Self-gravitating matter in 2D: 23 fermions with 6, 6, 6 and 5 in four internal states

In the 2D continuum, with ħ = G = m = 1, 23 fermions with 6, 6, 6 and 5 in four internal states have H = Σ pᵢ²/2 − Σ 1/rᵢⱼ, with 253 pairs. Bound the lowest energy E at zero total momentum.

Final and intermediate bounds are rounded outwards (lower ones down, upper ones up). Gaps come from the printed bounds.

1. Pairs. Since Σ pᵢ² = Σ (pᵢ − pⱼ)²/23, H is 2/23 of a sum over pairs of −∇² − 23/(2r), whose lowest even and odd levels are −529/4 and −529/36. Ignoring the Pauli principle, E ≥ −22·(529/4) = −2909.5.
The swaps of internal states sum to at least the total content (column − row) of the Young diagram with rows 6, 6, 6, 5, which is 15 + 9 + 3 − 5 = 22. So on average at least 275/2 pairs are odd in space, and E ≥ −(2/23)((231/2)(529/4) + (275/2)(529/36)) = −27071/18 ≥ −1504.0.

2. Each particle as a nucleus. Following Lévy-Leblond, H = Σᵢ Σⱼ (pⱼ²/44 − 1/(2rᵢⱼ)) over j ≠ i. For each i the other 22 are independent fermions with levels −11/(4n²), where n = 1/2, 3/2, 5/2, … has 1, 3, 5, … orbitals.
For 23 choices of i they fill the shells as 4, 12, 6, and Σ 1/n² = 4/(1/4) + 12/(9/4) + 6/(25/4) = 1672/75.
So E ≥ −(11/4)·(23·(1672/75)) = −105754/75 ≥ −1410.1.

3. A determinant. Fill the unit oscillator's orbitals, labelled by right and left circular quanta: (0,0) (1,0) (0,1) (2,0) (1,1) (0,2) for three internal states; (0,0) (1,0) (0,1) (2,0) (1,1) for one internal state. The pair distribution follows from the form factors ⟨a|e^(ik·r)|b⟩, quoted without e^(−x/2), where x = k²/2. Each mode contributes the Laguerre polynomial Lₙ(y) on the diagonal, and the squared modulus (m!/n!)y^(n−m)[Lₘ^(n−m)(y)]² between m < n quanta, with y = x/2.
The diagonal form factors sum to 23 − 15x + 15x²/8, whose square is 529 − 690x + 1245x²/4 − 225x³/4 + 225x⁴/64.
Exchange removes the sum of all squared moduli, 6 + 4x² − x³ + x⁴/4 (each of three internal states) and 5 + 5x²/2 − x³/2 + 9x⁴/64 (one internal state).
Halving the rest, Σ⟨e^(ik·rᵢⱼ)⟩ = (253 − 345x + 1187x²/8 − 211x³/8 + 21x⁴/16)e^(−x). By Fourier transformation, xʲe^(−x) adds to ⟨rˢ⟩ the Gaussian's value times (−s/2)(1 − s/2)…(j − 1 − s/2).
In Σ⟨1/rᵢⱼ⟩ the powers of x count as 1, 1/2, 3/4, 15/8, … times √(π/2), which gives (253 − 345/2 + 3561/32 − 3165/64 + 2205/256)·√(π/2) ≥ 189.17.
No particle can lose a quantum, so the centre of mass is in its ground state, and the relative motion has the oscillator energy 30 + 22 = 52, half of it kinetic.
The best dilation gives E ≤ −189.17²/104 ≤ −344.0. Jensen's inequality with Σ⟨rᵢⱼ²⟩ = 1196 would have given only −253³/(1196·104) ≤ −130.1.

Result: −1410.1 ≤ E ≤ −344.0. Relative to the trial state's total binding, 344.0, the gaps are 746% (pairs), 337% (even and odd pairs) and 310% (Lévy-Leblond). As bosons in one Gaussian, the 23 would reach −(253·√(π/2))²/44 ≤ −2285.1, so the Pauli principle costs at least 875.

Second case. With ħ = G = m = 1, 23 fermions with 4, 4, 4, 4, 4 and 3 in six internal states have H = Σ pᵢ²/2 − Σ 1/rᵢⱼ, with 253 pairs.

1. Pairs. Since Σ pᵢ² = Σ (pᵢ − pⱼ)²/23, H is 2/23 of a sum over pairs of −∇² − 23/(2r), whose lowest even and odd levels are −529/4 and −529/36. Ignoring the Pauli principle, E ≥ −22·(529/4) = −2909.5.
The swaps of internal states sum to at least the total content (column − row) of the Young diagram with rows 4, 4, 4, 4, 4, 3, which is 6 + 2 − 2 − 6 − 10 − 12 = −22. So on average at least 231/2 pairs are odd in space, and E ≥ −(2/23)((275/2)(529/4) + (231/2)(529/36)) = −10373/6 ≥ −1728.9.

2. Each particle as a nucleus. Following Lévy-Leblond, H = Σᵢ Σⱼ (pⱼ²/44 − 1/(2rᵢⱼ)) over j ≠ i. For each i the other 22 are independent fermions with levels −11/(4n²), where n = 1/2, 3/2, 5/2, … has 1, 3, 5, … orbitals.
For 23 choices of i they fill the shells as 6, 16, and Σ 1/n² = 6/(1/4) + 16/(9/4) = 280/9.
So E ≥ −(11/4)·(23·(280/9)) = −17710/9 ≥ −1967.8.

3. A determinant. Fill the unit oscillator's orbitals, labelled by right and left circular quanta: (0,0) (1,0) (0,1) (1,1) for five internal states; (0,0) (1,0) (0,1) for one internal state. The squared form factors between different orbitals are x/2 for (0,0)(1,0), (0,0)(0,1); x²/4 for (0,0)(1,1), (1,0)(0,1); x/2 − x²/2 + x³/8 for (1,0)(1,1), (0,1)(1,1).
The diagonal form factors sum to 23 − 11x + 5x²/4, whose square is 529 − 506x + 357x²/2 − 55x³/2 + 25x⁴/16.
Exchange removes the sum of all squared moduli, 4 + x² + x⁴/16 (each of five internal states) and 3 + x² (one internal state).
Halving the rest, Σ⟨e^(ik·rᵢⱼ)⟩ = (253 − 253x + 345x²/4 − 55x³/4 + 5x⁴/8)e^(−x).
In Σ⟨1/rᵢⱼ⟩ the powers of x count as 1, 1/2, 3/4, 15/8, … times √(π/2), which gives (253 − 253/2 + 1035/16 − 825/32 + 525/128)·√(π/2) ≥ 212.44.
No particle can lose a quantum, so the centre of mass is in its ground state, and the relative motion has the oscillator energy 22 + 22 = 44, half of it kinetic.
The best dilation gives E ≤ −212.44²/88 ≤ −512.8. Jensen's inequality with Σ⟨rᵢⱼ²⟩ = 1012 would have given only −253³/(1012·88) ≤ −181.8.

Result: −1728.9 ≤ E ≤ −512.8. Relative to the trial state's total binding, 512.8, the gaps are 467% (pairs), 237% (even and odd pairs) and 284% (Lévy-Leblond). As bosons in one Gaussian, the 23 would reach −(253·√(π/2))²/44 ≤ −2285.1, so the Pauli principle costs at least 556.2.